Three-spin clusters in a Heisenberg magnet on a strip of three triangles

Site i has spin sᵢ and spin vector Sᵢ (ħ = 1). Enclose the lowest eigenvalue E₀ of
  (a) H = 3S₁·S₂ + S₁·S₃ + 2S₂·S₃ + S₂·S₄ + 2S₃·S₄ + S₃·S₅ + 3S₄·S₅, with all spins 1/2
  (b) H = 3S₁·S₂ + 4S₁·S₃ + S₂·S₃ + 3S₂·S₄ + 3S₃·S₄ + 3S₃·S₅ + 4S₄·S₅, with all spins 1/2
  (c) H = 3S₁·S₂ + S₁·S₃ + S₂·S₃ + 3S₂·S₄ + 5S₃·S₄ + 5S₃·S₅ + 3S₄·S₅, with all spins 1/2

Bounds are rounded outwards (lower ones down, upper ones up). Percentages come from the rounded numbers as printed.

(a) Giving each term its own lowest eigenvalue, E₀ ≥ −39/4. On the doublets of three spins ½, the swaps 2Sᵢ·Sⱼ + ½ act as reflections in mirrors 60° apart. So a cluster with couplings u, v, w has the levels −(u + v + w)/4 ± R/2, with R² = u² + v² + w² − uv − uw − vw, and a quartet at (u + v + w)/4. Split H into these parts:
  (7/3)S₁·S₂ + S₁·S₃ + (5/3)S₂·S₃ has R² = 49/9 + 1 + 25/9 − 7/3 − 35/9 − 5/3 = 4/3, minimum −5/4 − √3/3
  (2/3)S₁·S₂ + (1/3)S₂·S₄ has R² = 4/9 + 1/9 − 2/9 = 1/3, minimum −1/4 − √3/6
  (1/3)S₂·S₃ + (1/3)S₂·S₄ + (1/3)S₃·S₄ has R² = 1/9 + 1/9 + 1/9 − 1/9 − 1/9 − 1/9 = 0, minimum −1/4
  (1/3)S₂·S₄ + (2/3)S₄·S₅ has R² = 1/9 + 4/9 − 2/9 = 1/3, minimum −1/4 − √3/6
  (5/3)S₃·S₄ + S₃·S₅ + (7/3)S₄·S₅ has R² = 25/9 + 1 + 49/9 − 5/3 − 35/9 − 7/3 = 4/3, minimum −5/4 − √3/3
The shared terms add up: 7/3 + 2/3 = 3 for S₁·S₂; 5/3 + 1/3 = 2 for S₂·S₃; 1/3 + 1/3 + 1/3 = 1 for S₂·S₄; 1/3 + 5/3 = 2 for S₃·S₄; 2/3 + 7/3 = 3 for S₄·S₅. So E₀ ≥ −13/4 − √3 ≥ −4.9821.

For an upper bound, take −a + 3b − c, where a = (1,2)(3,4), b = (1,2)(4,5), c = (2,3)(4,5) are products of singlets (↑↓ − ↓↑)/√2, with the free spin up. Between two of them, Sᵢ·Sⱼ is −3/4 or 3/4 times the overlap if their bonds link i to j in an odd or even number of steps, and otherwise 0. So
  ⟨a|H|a⟩ = (3/4)(−3 − 2) = −15/4
  ⟨a|b⟩ = −1/2, ⟨a|H|b⟩ = (−3/8)(−3 − 2 + 1 − 3) = 21/8
  ⟨a|c⟩ = 1/4, ⟨a|H|c⟩ = (3/16)(−3 + 1 − 2 + 1 − 2 + 1 − 3) = −21/16
  ⟨b|H|b⟩ = (3/4)(−3 − 3) = −9/2
  ⟨b|c⟩ = −1/2, ⟨b|H|c⟩ = (−3/8)(−3 + 1 − 2 − 3) = 21/8
  ⟨c|H|c⟩ = (3/4)(−2 − 3) = −15/4
and ⟨H⟩ = [−15/4 − 6·(21/8) + 2·(−21/16) + 9·(−9/2) − 6·(21/8) − 15/4]/[1 − 6·(−1/2) + 2·(1/4) + 9 − 6·(−1/2) + 1] = −657/140 ≤ −4.6928.

Hence −4.9821 ≤ E₀ ≤ −4.6928, a gap of 6.2% of the trial energy's depth below the spectrum's mean (at 0). Numerically (uncertified) E₀ ≈ −4.7098, so the lower bound has 94% of the slack.

(b) Term by term, E₀ ≥ −63/4. Split H into these parts:
  (5/2)S₁·S₂ + 4S₁·S₃ + S₂·S₃ has R² = 25/4 + 16 + 1 − 10 − 5/2 − 4 = 27/4, minimum −15/8 − 3√3/4
  (1/2)S₁·S₂ + S₂·S₄ has R² = 1/4 + 1 − 1/2 = 3/4, minimum −3/8 − √3/4
  2S₂·S₄ + S₄·S₅ has R² = 4 + 1 − 2 = 3, minimum −3/4 − √3/2
  3S₃·S₄ + 3S₃·S₅ + 3S₄·S₅ has R² = 9 + 9 + 9 − 9 − 9 − 9 = 0, minimum −9/4
Here 5/2 + 1/2 = 3 for S₁·S₂; 1 + 2 = 3 for S₂·S₄; 1 + 3 = 4 for S₄·S₅. So E₀ ≥ −21/4 − 3√3/2 ≥ −7.8481.

For an upper bound, take −4a + 5b − 3c, where a = (1,3)(2,4), b = (1,3)(4,5), c = (1,2)(3,4). So
  ⟨a|H|a⟩ = (3/4)(−4 − 3) = −21/4
  ⟨a|b⟩ = −1/2, ⟨a|H|b⟩ = (−3/8)(−4 − 3 − 4) = 33/8
  ⟨a|c⟩ = 1/2, ⟨a|H|c⟩ = (3/8)(−3 − 4 + 1 − 3 − 3) = −9/2
  ⟨b|H|b⟩ = (3/4)(−4 − 4) = −6
  ⟨b|c⟩ = −1/4, ⟨b|H|c⟩ = (−3/16)(−3 − 4 + 1 − 3 − 3 + 3 − 4) = 39/16
  ⟨c|H|c⟩ = (3/4)(−3 − 3) = −9/2
and ⟨H⟩ = [16·(−21/4) − 40·(33/8) + 24·(−9/2) + 25·(−6) − 30·(39/16) + 9·(−9/2)]/[16 − 40·(−1/2) + 24·(1/2) + 25 − 30·(−1/4) + 9] = −4965/716 ≤ −6.9343.

Hence −7.8481 ≤ E₀ ≤ −6.9343, a gap of 13% of the trial energy's depth below the spectrum's mean (at 0). Numerically E₀ ≈ −6.9723, so the lower bound has 96% of the slack.

(c) Term by term, E₀ ≥ −63/4. Split H into these parts:
  (1/2)S₁·S₂ + (1/2)S₁·S₃ + (1/2)S₂·S₃ has R² = 1/4 + 1/4 + 1/4 − 1/4 − 1/4 − 1/4 = 0, minimum −3/8
  (5/2)S₁·S₂ + (5/2)S₂·S₄ has R² = 25/4 + 25/4 − 25/4 = 25/4, minimum −5/2
  (1/2)S₁·S₃ + (1/2)S₃·S₅ has R² = 1/4 + 1/4 − 1/4 = 1/4, minimum −1/2
  (1/2)S₂·S₃ + (1/2)S₂·S₄ + (1/2)S₃·S₄ has R² = 0, minimum −3/8
  (9/2)S₃·S₄ + (9/2)S₃·S₅ + 3S₄·S₅ has R² = 81/4 + 81/4 + 9 − 81/4 − 27/2 − 27/2 = 9/4, minimum −15/4
Here 1/2 + 5/2 = 3 for S₁·S₂; 1/2 + 1/2 = 1 for S₁·S₃, S₂·S₃; 5/2 + 1/2 = 3 for S₂·S₄; 1/2 + 9/2 = 5 for S₃·S₅, S₃·S₄. So E₀ ≥ −15/2 = −7.5.

For an upper bound, take −a + b − c, where a = (1,2)(3,4), b = (2,4)(3,5), c = (1,2)(3,5). So
  ⟨a|H|a⟩ = (3/4)(−3 − 5) = −6
  ⟨a|b⟩ = −1/4, ⟨a|H|b⟩ = (−3/16)(−3 − 1 + 1 − 3 − 5 − 5 + 3) = 39/16
  ⟨a|c⟩ = 1/2, ⟨a|H|c⟩ = (3/8)(−3 − 5 − 5 + 3) = −15/4
  ⟨b|H|b⟩ = (3/4)(−3 − 5) = −6
  ⟨b|c⟩ = −1/2, ⟨b|H|c⟩ = (−3/8)(−3 − 3 − 5) = 33/8
  ⟨c|H|c⟩ = (3/4)(−3 − 5) = −6
and ⟨H⟩ = [−6 − 2·(39/16) + 2·(−15/4) − 6 − 2·(33/8) − 6]/[1 − 2·(−1/4) + 2·(1/2) + 1 − 2·(−1/2) + 1] = −309/44 ≤ −7.0227.

Hence −7.5 ≤ E₀ ≤ −7.0227, a gap of 6.8% of the trial energy's depth below the spectrum's mean (at 0). Numerically E₀ ≈ −7.0792, so the lower bound has 88% of the slack.